A bulk donor with Rashba coupling, in a Zeeman field

In effective atomic units, H = ½p² + 0.6(σ_xp_y − σ_yp_x) − 0.2σ_z − 1/r, with Pauli matrices σ. Enclose E, the lowest level with J_z = L_z + σ_z/2 = 1/2 and odd parity in z, in the 3D continuum.

Bounds, including intermediate ones, are rounded outwards (lower ones down, upper ones up), and each ε up to which W ≥ 0 is proved is rounded down. Gaps and percentages come from the printed numbers.

Without the attraction, H₀ has the lowest band ½p² − √((0.6p_y)² + (0.6p_x)² + 0.2²). At its minimum the spin makes an angle with the field whose cosine is 5/9, and the energy is E₀ = −0.6²/2 − 0.2²/0.72 = −53/225.

Absorbing the coupling into a matrix gauge field costs at most (0.36 + 0.36)/2, so the diamagnetic inequality in z > 0 gives E ≥ −0.125 − 0.36 − 0.2 = −0.685. Giving 0.23p² to the attraction puts its lowest level in this sector, n = 2, at −0.125/0.46. Then the band of H₀ − 0.23p² starts at −0.6²/1.08 − 0.54·0.2²/0.72 = −109/300. Together, E ≥ −0.6351. From above, the trial function r e^(−λr) with nℓ, m, spin = 2p, 0, ↑ has ⟨H⟩ = 0.5λ² − 0.5λ − 0.2, and λ = 0.5 gives E ≤ −0.325.

To prove E ≥ ε, show that H − ε has no negative eigenvalue. For a share t of the kinetic energy, write H − ε = [t(p² + λ²)/2 − 1/r] + W. The bracket is diagonal in the Sturmians, which are Coulomb functions with the common exponent λ and ⟨1/r⟩ = 1. Its entries are tλn − 1, with n = radial nodes + ℓ + 1, so only the first few are negative. If W ≥ 0, then W ≥ WP(PWP)⁻¹PW for any projector P (Aronszajn), and with P on a few Sturmians that leaves a finite matrix. For one function φ, with w = ⟨s, Wφ⟩ on each Sturmian s, the determinant changes sign, so that one negative eigenvalue is lifted, if ⟨φ, Wφ⟩ + Σw²/(tλn − 1) < 0. Sturmians left out of a table have w = 0.

Take t = 0.41, λ = 1 and ε = −0.55. Then the band of H₀ − 0.205p² starts at −0.6²/1.18 − 0.59·0.2²/0.72 ≥ −0.33787. That is at least ε + tλ²/2 = −0.345, so W ≥ 0. For the single Sturmian φ with nℓ, m, spin = 2p, 0, ↑,
  Wφ = [1.18/r + 0.05 + 0.6(σ_xp_y − σ_yp_x) − 0.2σ_z]φ.
The table has each operator's element between s and φ at λ = 1. By scaling, w is their sum with the weights 0.05, 0.6 and −0.2, plus 1.18 for s = φ.
s (nℓ, m, spin) | overlap | σ_xp_y − σ_yp_x | σ_z | w | tλn − 1 | w²/(tλn − 1)
2p, 0, ↑ | 2 | 0 | 2 | 0.8800 | −0.18 | −4.302
3p, 0, ↑ | −1 | 0 | −1 | 0.1500 | 0.23 | 0.09783
3d, 1, ↓ | 0 | −√2 | 0 | −0.8485 | 0.23 | 3.130
The last column and ⟨φ, Wφ⟩ = 0.8800 add up to −0.19 < 0. That lifts the bracket's only negative entry, so E ≥ −0.55.

Now P takes all Sturmians with n ≤ N. The upper bound is Rayleigh–Ritz's in the same shells, with its own λ, and both are checked in interval arithmetic.
N | functions | λ | t | lower | upper | gap/binding | seconds, given λ
2 | 1 | 1 | 0.41 | −0.55 | −0.32 | 1.2 | 0.01
3 | 3 | 0.9 | 0.36 | −0.463 | −0.405 | 0.30 | 0.009
4 | 6 | 0.9 | 0.335 | −0.445 | −0.4220 | 0.12 | 0.01
6 | 15 | 0.9 | 0.318 | −0.43131 | −0.43010 | 0.0062 | 0.01
8 | 28 | 0.9 | 0.318 | −0.430679 | −0.430627 | 2.7e-4 | 0.01
11 | 55 | 0.9 | 0.318 | −0.43065426 | −0.43065395 | 1.6e-6 | 0.02
15 | 105 | 0.9 | 0.31 | −0.43065414891 | −0.43065414856 | 1.8e-9 | 0.02
The binding energy obeys 0.19509859300 ≤ E₀ − E ≤ 0.19509859336, and relative gaps use its lower end. The earlier lower bounds fall short of the best upper one by 130% (diamagnetic inequality), 105% (shared kinetic energy) and 61% (one-function projection).

Perturbation theory from −1/8 adds −0.2 at first order, and −0.36 (ℓ = 2) at second order. Its total, −0.685, is below the best lower bound by 130% of the binding energy.

Keeping only the lowest angular momenta, at N = 8 and the same λ, with t searched afresh:
max ℓ | its weight in ψ at N = 15 (uncertified) | lower | upper
1 | 0.6911 | −0.56 | −0.32
2 | 0.1774 | −0.463 | −0.406
3 | 0.1070 | −0.445 | −0.4226
4 | 0.0165 | −0.4325 | −0.4288
5 | 0.0068 | −0.43126 | −0.43017

At N = 8 and λ = 0.9, a small t leaves more Sturmians with tλn < 1, and a large t makes W ≥ 0 fail sooner:
t | 1/(tλ) | W ≥ 0 is proved up to ε = | lower
0.03 | 37.0 | −0.2517 | none found
0.08 | 13.9 | −0.2792 | none found
0.2 | 5.56 | −0.3505 | −0.43082
0.318 | 3.49 | −0.43061 | −0.430679
0.63 | 1.76 | −0.7622 | −0.763

The best Ritz function's moments (uncertified), with the first trial's in brackets, are ⟨1/r⟩ ≈ 0.337 (0.250), ⟨r⟩ ≈ 3.64 (5.00), ⟨σ_xp_y − σ_yp_x⟩ ≈ −0.467 (0) and ⟨σ_z⟩ ≈ 0.610 (1.00).

Other levels, bounded the same way:
sector | level | lower | upper | level − E ≥ | ≤
J_z = 1/2, even in z | 1 | −0.91188 | −0.91187 | −0.48123 | −0.48121
J_z = −1/2, even in z | 1 | −0.73844 | −0.73843 | −0.30779 | −0.30777
J_z = 3/2, even in z | 1 | −0.51046 | −0.51045 | −0.07981 | −0.07979

The sector's lowest level of H + gσ_z is concave in g, and its slope is the mean ⟨σ_z⟩. So the chords between lower bounds at ±g and E ≤ −0.43065414856 enclose that mean.
g | lower at g | lower at −g | mean ≥ | ≤
0.06 | −0.39771310687 | −0.47040702081 | 0.54 | 0.67
0.006 | −0.42702629761 | −0.43435016213 | 0.604 | 0.617
0.0006 | −0.43028826895 | −0.43102071048 | 0.6097 | 0.6110